Magnetization curves of an Ising model on the A15 lattice, with J₁, J₂, J₃ and J₄

The infinite A15 lattice has sites (0,0,0), (2,2,2) of type A and (0,2,−1), (2,−1,0), (2,1,0), (0,2,1), (−1,0,2), (1,0,2) of type B, repeated with periods (4,0,0), (0,4,0) and (0,0,4), with metric R² = x² + y² + z². Each site has a spin σ = ±1, and H = Σ J σᵢσⱼ, counting each pair once, with couplings labelled by symmetry class.

class | R² | example | pairs per site
1 | 4 | (2,−1,0) to (2,1,0), B–B | 3/4
2 | 5 | (0,0,0) to (2,1,0), A–B | 3
3 | 6 | (2,1,0) to (0,2,1), B–B | 3
4 | 12 | (0,0,0) to (2,2,2), A–A | 1

Bound the least energy per site E₀ at each magnetization M from 0 to 1, for (J₁, J₂, J₃, J₄) = (20, 16, −11, 6), (3, 1, 2, −1) and (8, 6, 3, −2).

With spatial averages M = ⟨σ⟩ and C = ⟨σᵢσⱼ⟩, the energy per site is E = (3/4)J₁C₁ + 3J₂C₂ + 3J₃C₃ + J₄C₄. An inequality that holds in every state of a small cluster can be averaged over all the cluster's symmetry images. That makes it a linear constraint on these moments in any configuration, periodic or not. Below, a, b, c, … are the values on a cluster's sites, in order, and brackets give the classes of their pairs. Coexisting domains of two structures attain the chord between their points (M, E). Kanamori's method proves a chord to be E₀ by writing E minus the chord as a sum of nonnegative terms. Overall M = (M_A + 3M_B)/4.

For (20, 16, −11, 6), E = 15C₁ + 48C₂ − 33C₃ + 6C₄. A search of periodic cells suggests these structures, with moments (M_A, M_B, C₁, C₂, C₃, C₄):
I: σ = +1 on type A and σ = −1 on type B; (1, −1, 1, −1, 1, 1); M = −1/2, E = −60
II: σ = −1 on type A and σ = +1 on type B; (−1, 1, 1, −1, 1, 1); M = 1/2, E = −60
III: σ = −1 only where 2x + y ≡ 0 mod 4 (8-site cell); (0, 1, 1, 0, 1, −1); M = 3/4, E = −24
IV: σ = +1 everywhere; (1, 1, 1, 1, 1, 1); M = 1, E = 36

On the triangle a (0,0,0), b (2,1,0), c (2,2,2) [types ABA; ab, bc in class 2; ac in 4], ⟨(a+b+c)²⟩ = 3 + 4C₂ + 2C₄ ≥ 1, as the sum is odd, so L₁ = 1 + 2C₂ + C₄ ≥ 0.
On the triangle a (2,−1,0), b (0,0,0), c (2,1,0) [types BAB; ac in 1; ab, bc in 2], (a+b+c)² ≥ 1 gives L₂ = 1 + C₁ + 2C₂ ≥ 0.
Chord I–II is exact, as E + 60 = 6L₁ + 15L₂ + 6(1 + C₂) + 33(1 − C₃) ≥ 0.
On (0,0,0), (2,1,0) [types AB; in class 2], L₃ = ⟨(1−a)(1−b)⟩ = 1 − M_A − M_B + C₂ ≥ 0.
On (2,−1,0), (2,1,0) [types BB; in class 1], L₄ = ⟨(1−a)(1−b)⟩ = 1 − 2M_B + C₁ ≥ 0.
Chord II–III is exact, as E − (144M − 132) = 6L₁ + 36L₃ + 15L₄ + 42(1 − M_B) + 33(1 − C₃) ≥ 0.
On (0,0,0), (2,2,2) [types AA; in class 4], L₅ = ⟨(1−a)(1−b)⟩ = 1 − 2M_A + C₄ ≥ 0.
Chord III–IV is exact, as E − (240M − 204) = 48L₃ + 15L₄ + 6L₅ + 102(1 − M_B) + 33(1 − C₃) ≥ 0.

So in a field, with energy E − hM, M = 1/2 for 0 < h < 144, M = 3/4 for 144 < h < 240 and M = 1 for h > 240. A linear program at fixed M also bounds E₀, starting from the range that the one-site moments leave each term alone (Fréchet's inequalities). At the M of II and III these already give E₀ ≥ −60 and −24, which they attain. The L add nothing there.

For (3, 1, 2, −1), E = (9/4)C₁ + 3C₂ + 6C₃ − C₄. The candidates are:
V: σ = +1 only at (1,0,−2), (0,2,−1), (2,−1,0), (0,2,1), (1,0,2), (2,1,4), with periods (4,0,0), (0,4,4), (0,4,−4) (16-site cell); (−1, 0, −1/3, 0, −1/3, 1); M = −1/4, E = −15/4
VI: σ = −1 only at (3,0,−2), (0,2,−1), (2,−1,0), (0,2,1), (1,0,2), (2,1,4), with periods (4,0,0), (0,4,4), (0,4,−4) (16-site cell); (1, 0, −1/3, 0, −1/3, 1); M = 1/4, E = −15/4
VII: σ = −1 only where 2x + y + z ≡ 1, 3 mod 8 (16-site cell); (1, 1/3, 1/3, 1/3, −1/3, 1); M = 1/2, E = −5/4
VIII: σ = −1 only at (1,0,−2), (−2,−1,0), (2,5,0), (0,2,1), (3,0,2), (0,−2,3), with periods (4,4,4), (4,−4,4), (−4,4,4) (32-site cell); (1, 1/2, 0, 1/2, 0, 1); M = 5/8, E = 1/2
IV: M = 1, E = 41/4

On (2,1,0), (0,2,1), (1,0,2) [types BBB; all pairs in class 3], (a+b+c)² ≥ 1 gives L₆ = 1 + 3C₃ ≥ 0.
On (2,−1,0), (2,1,0), (1,0,2) [types BBB; ab in 1; ac, bc in 3], (a+b+c)² ≥ 1 gives L₇ = 1 + C₁ + 2C₃ ≥ 0.
On (0,0,0), (2,1,0), (2,−2,2) [types ABA; ab in 2; ac in 4; bc in a further class 5, with R² = 13], (a+b−c)² ≥ 1 gives 1 + C₂ − C₄ − C₅ ≥ 0. On a (2,−1,0), b (0,0,0), c (2,1,0), d (1,0,2), e (3,0,2) [types BABBB; ac, de in 1; ab, bc, bd in 2; ad, ae, cd, ce in 3; be in 5], ⟨(a+b+c+d+e)²⟩ = 5 + 4C₁ + 6C₂ + 8C₃ + 2C₅ ≥ 1, so 2 + 2C₁ + 3C₂ + 4C₃ + C₅ ≥ 0. Adding these two cancels C₅ and leaves L₈ = 3 + 2C₁ + 4C₂ + 4C₃ − C₄ ≥ 0.
Chord V–VI is exact, as E + 15/4 = (1/2)L₆ + (3/4)L₇ + (3/4)L₈ + (1/4)(1 − C₄) ≥ 0.
On the tetrahedron a (2,−1,0), b (2,1,0), c (1,0,2), d (3,0,2) [types BBBB; ab, cd in 1; ac, ad, bc, bd in 3], ⟨(a+b+c+d−1)²⟩ = 5 − 8M_B + 4C₁ + 8C₃ ≥ 1, so L₉ = 1 − 2M_B + C₁ + 2C₃ ≥ 0.
On the tetrahedron a (0,0,0), b (2,1,0), c (0,2,1), d (1,0,2) [types ABBB; ab, ac, ad in 2; bc, bd, cd in 3], ⟨(a+b+c+d−1)²⟩ = 5 − 2M_A − 6M_B + 6C₂ + 6C₃ ≥ 1, so L₁₀ = 2 − M_A − 3M_B + 3C₂ + 3C₃ ≥ 0.
Chord VI–VII is exact, as E − (10M − 25/4) = (9/4)L₃ + (1/4)L₆ + (9/4)L₉ + (1/4)L₁₀ + (1 − C₄) ≥ 0.
On (2,1,0), (0,2,1) [types BB; in class 3], L₁₁ = ⟨(1−a)(1−b)⟩ = 1 − 2M_B + C₃ ≥ 0.
Chord VII–VIII is exact, as E − (14M − 33/4) = 3L₃ + (9/4)L₉ + (3/2)L₁₁ + (1/2)(1 − M_A) + (1 − C₄) ≥ 0.
Chord VIII–IV is exact, as E − (26M − 63/4) = 3L₃ + (9/4)L₄ + 6L₁₁ + (7/2)(1 − M_A) + (1 − C₄) ≥ 0.
So M = 1/4 for 0 < h < 10, M = 1/2 for 10 < h < 14, M = 5/8 for 14 < h < 26 and M = 1 for h > 26.

For (8, 6, 3, −2), E = 6C₁ + 18C₂ + 9C₃ − 2C₄. The candidates are:
IX: σ = +1 only at (−1,0,−2), (2,2,−2), (2,−1,0), (0,0,0), (4,0,0), (0,4,0), (0,2,1), (2,−2,2), (5,0,2), (−2,2,2), (2,2,2), (0,−2,3), (0,0,4), (2,1,4), with periods (4,4,4), (4,−4,4), (−4,4,4) (32-site cell); (1, −1/2, 0, −1/2, 0, 1); M = −1/8, E = −11
X: σ = −1 only at (−1,0,−2), (2,2,−2), (2,−1,0), (0,0,0), (4,0,0), (0,4,0), (0,2,1), (2,−2,2), (5,0,2), (−2,2,2), (2,2,2), (0,−2,3), (0,0,4), (2,1,4), with periods (4,4,4), (4,−4,4), (−4,4,4) (32-site cell); (−1, 1/2, 0, −1/2, 0, 1); M = 1/8, E = −11
II: M = 1/2, E = −5
IV: M = 1, E = 31

On (0,0,0), (2,1,0), (0,2,1) [types ABB; ab, ac in 2; bc in 3], (a+b+c)² ≥ 1 gives L₁₂ = 1 + 2C₂ + C₃ ≥ 0.
Chord IX–X is exact, as E + 11 = 3L₂ + (3/2)L₈ + 3L₁₂ + (1/2)(1 − C₄) ≥ 0.
On the tetrahedron a (2,−1,0), b (0,0,0), c (2,1,0), d (1,0,2) [types BABB; ac in 1; ab, bc, bd in 2; ad, cd in 3], ⟨(a+b+c+d−1)²⟩ = 5 − 2M_A − 6M_B + 2C₁ + 6C₂ + 4C₃ ≥ 1, so L₁₃ = 2 − M_A − 3M_B + C₁ + 3C₂ + 2C₃ ≥ 0.
Chord X–II is exact, as E − (16M − 13) = 3L₂ + L₁₀ + 3L₁₃ + 2(1 − C₄) ≥ 0.
Chord II–IV is exact, as E − (72M − 41) = 18L₃ + 6L₄ + 9L₁₁ + 6(1 − M_B) + 2(1 − C₄) ≥ 0.
So M = 1/8 for 0 < h < 16, M = 1/2 for 16 < h < 72 and M = 1 for h > 72.

The searches whose results were kept took 0.2 s, with candidate clusters and inequalities already listed.